Delsarte–Yudin and Cohn–Woo three-point bounds for 64 particles on the sphere S⁷ with the Gaussian core exp(−2r²)

N = 64 classical particles lie on the unit sphere in ℝ⁸, and r is the chord between two. The energy E sums exp(−2r²) over all 2016 pairs, and E₀ is its minimum.

Bounds are rounded outwards (lower ones down, upper ones up). The percentages that pairs and triples leave or close come from the printed bounds.

With t = x·y = 1 − r²/2, a pair has f(t) = exp(4t − 4). The zonal polynomials of S⁷ are P₁ = t, P₂ = (8t² − 1)/7, P₃ = (10t³ − 3t)/7, P₄ = (40t⁴ − 20t² + 1)/21, P₅ = (56t⁵ − 40t³ + 5t)/21, … By the addition theorem, each structure factor S_k = 1 + (1/32) Σ_pairs P_k(t) is a sum of squares. For h = Σ c_k P_k,
E = 2048 c₀ − 32 h(1) + Σ_pairs (f − h) + 32 Σ_(k≥1) c_k S_k,
so E₀ ≥ 2048 c₀ − 32 h(1) if h ≤ f and c₁, c₂, … ≥ 0.

Where should h touch f? The uniform moments are ⟨t^j⟩ = 0, 1/8, 0, 3/80, 0, … If S₁ to S_m vanished, a particle's 63 partners would have Σ t^j = 64⟨t^j⟩ − 1 = −1, 7, −1, 7/5, −1, … up to j = m. Rule m, the Gauss or Radau quadrature for these sums, puts w partners at each root t of a polynomial. As f's derivatives are nonnegative, its Hermite interpolant there is an h ≤ f. Each has c_k ≥ 0, and proves E₀ ≥ 32 Σ w f. The last column is the rule's own 1 + Σ w P_(m+1)(t), which no real configuration can make negative. All entries are calculated from the unrounded t and w.
m | polynomial | t (w) | f(t) | lower bound | S_(m+1)
1 | 63t + 1 | −0.016 (63) | 0.01719 | 34.6 | −8.0
2 | (t + 1)(31t − 3) | −1 (6.47), 3/31 (56.53) | 0.0003355, 0.02697 | 48.8 | −7.7
3 | 55t² + 7t − 6 | −2/5 (27.03), 3/11 (35.97) | 0.003698, 0.05453 | 65.96 | −0.97
4 | (t + 1)(30t² + t − 3) | −1 (0.77), −1/3 (29.84), 3/10 (32.39) | 0.0003355, 0.004828, 0.06081 | 67.644 | 0.50
At m = 5, 50t³ + 70t² − t − 7 has a root outside (−1, 1). Rule 4 has S₆ = 3.2, S₇ = 0.037, S₈ = 0.97, S₉ = 0.33, S₁₀ = 2.1, and nothing negative up to k = 18, so by duality those degrees add nothing.

For an explicit h of degree 4, round the nodes to −1, −0.3, −0.3, 0.3, 0.3 (doubled where h is tangent). Calculated unrounded and shown to 6 decimals, f's divided differences are
order 0: 0.000335, 0.005517, 0.005517, 0.06081, 0.06081
order 1: 0.007402, 0.022066, 0.092156, 0.24324
order 2: 0.02095, 0.116816, 0.251807
order 3: 0.073743, 0.224986
order 4: 0.11634
h = 0.000335 + 0.007402(t + 1) + 0.02095(t + 1)(t + 0.3) + 0.073743(t + 1)(t + 0.3)² + 0.11634(t + 1)(t + 0.3)²(t − 0.3)
= 0.017518 + 0.071907t + 0.16337t² + 0.224986t³ + 0.11634t⁴
= 0.042302 + 0.139403 P₁ + 0.193848 P₂ + 0.15749 P₃ + 0.061079 P₄.
Here f − h = (t + 1)(t + 0.3)²(t − 0.3)² f⁽⁵⁾(ξ)/120 ≥ 0, h(1) = 0.59412 and E₀ ≥ 67.62.

Could real particles follow rule 4? Call its shells A, B, C. The polynomials ℓ_a = Σ ℓ_ak P_k that are 1 on shell a and 0 on the others are 0.0288 + 0.0385 P₁ + 1.0096 P₂, 0.4145 − 1.6579 P₁ − 2.0724 P₂, 0.5567 + 1.6194 P₁ + 1.0628 P₂. Sums of their products would be uniform averages, so a pair in shell c, at t, would carry 64 Σ ℓ_ak ℓ_bk P_k(t)/n_k − ℓ_a(1)δ_bc − ℓ_b(1)δ_ac triangles with the other sides a and b, where n_k = 1, 8, 35 counts harmonics. The table uses the unrounded t and ℓ, and takes each triangle on one of its sides.
ab on c | Gram determinant | count
AA on A | −4 | −0.249
AB on A | −1.778 | 0.765
AC on A | −0.49 | −0.747
BB on A | −0.444 | −3.141
BC on A | −0.001 | 32.218
CC on A | −0.36 | 0.918
BB on B | 0.593 | 10.172
BC on B | 0.754 | 18.751
CC on B | 0.649 | 12.807
CC on C | 0.784 | 19.567
The count is negative for AA on A, AC on A and BB on A. The count is positive, although a negative determinant forbids the triangle, for AB on A, BC on A and CC on A.

For three distinct particles x, y, z let u = x·y, v = x·z, p = y·z − uv and q = (1 − u²)(1 − v²). The zonal polynomials of the azimuths about x become Q₀ = 1, Q₁ = p, Q₂ = (7p² − q)/6, Q₃ = (3p³ − pq)/2, Q₄ = (33p⁴ − 18p²q + q²)/16, Q₅ = (143p⁵ − 110p³q + 15pq²)/48, … Averaged over triples, M_k[i, j] = 62⟨u^i v^j Q_k⟩ + ⟨u^(i+j) (1 − u²)^k⟩ is positive semidefinite, by the same addition theorem, and the Gram determinant requires q ≥ p². A semidefinite program adds this up to total degree D, and interval arithmetic verifies its bound.
D | moments | nearest shells t (w) with w > 0.06, uncertified | lower bound | seconds
8 | 40 | −1 (0.7), −0.33 (29.8), 0.3 (32.4) | 67.686 | 0.3
10 | 66 | −1 (0.5), −0.87 (0.4), −0.33 (27.9), −0.18 (2.1), 0.3 (31.9) | 67.778 | 0.3
12 | 101 | …, −0.76 (0.2), −0.57 (1.8), −0.31 (28.4), 0.18 (1.6), 0.31 (30.4) | 67.834 | 0.97
14 | 146 | −1 (0.7), −0.59 (1.5), −0.32 (28.5), 0.14 (2.3), 0.31 (30) | 67.871 | 2.9
16 | 203 | −1 (0.7), −0.57 (1.8), −0.31 (28.4), 0.21 (3.8), 0.31 (28.3) | 67.875 | 9.9
At D = 14 the partners aren't all resolved into sharp shells. Each t is a group's mean, and the rms spread about the means is 0.02.

The best of 1000 numerical descents has, numerically, 3 kinds of site (32 + 24 + 8), with t from −0.997 to 0.411. Its verified energy gives 67.875 ≤ E₀ ≤ 68.319. Random positions average 92.42, so the correlation energy (the amount that the upper bound saves) is 24.10. Pairs alone leave 2.8% of the correlation energy. Triples close 6.2% of that at D = 8, 19.9% at D = 10, 28.1% at D = 12, 33.6% at D = 14 and 34.2% at D = 16, leaving 1.8%.

At D = 12 the gain over pairs (uncertified) falls to 27% without M₁, 46% without M₂ and 25% without M₃. It stays above 95% without any one of q ≥ p², M₀, M₄ and M₅. These tests don't cover the other constraints. At D = 16, S₁ to S₆ are 0, 0.0010, 0, 0.044, 0.58, 3.0 in the relaxed optimum (where 0 means under 10⁻⁴) and 0, 0.011, 0.0090, 0.089, 0.70, 2.7 in the trial. On the trial, the certificate's slack comes from M₃ (39%), penalized triangles (26%), M₂ (19%), M₁ (9%), M₄ (6%) and smaller terms (1%).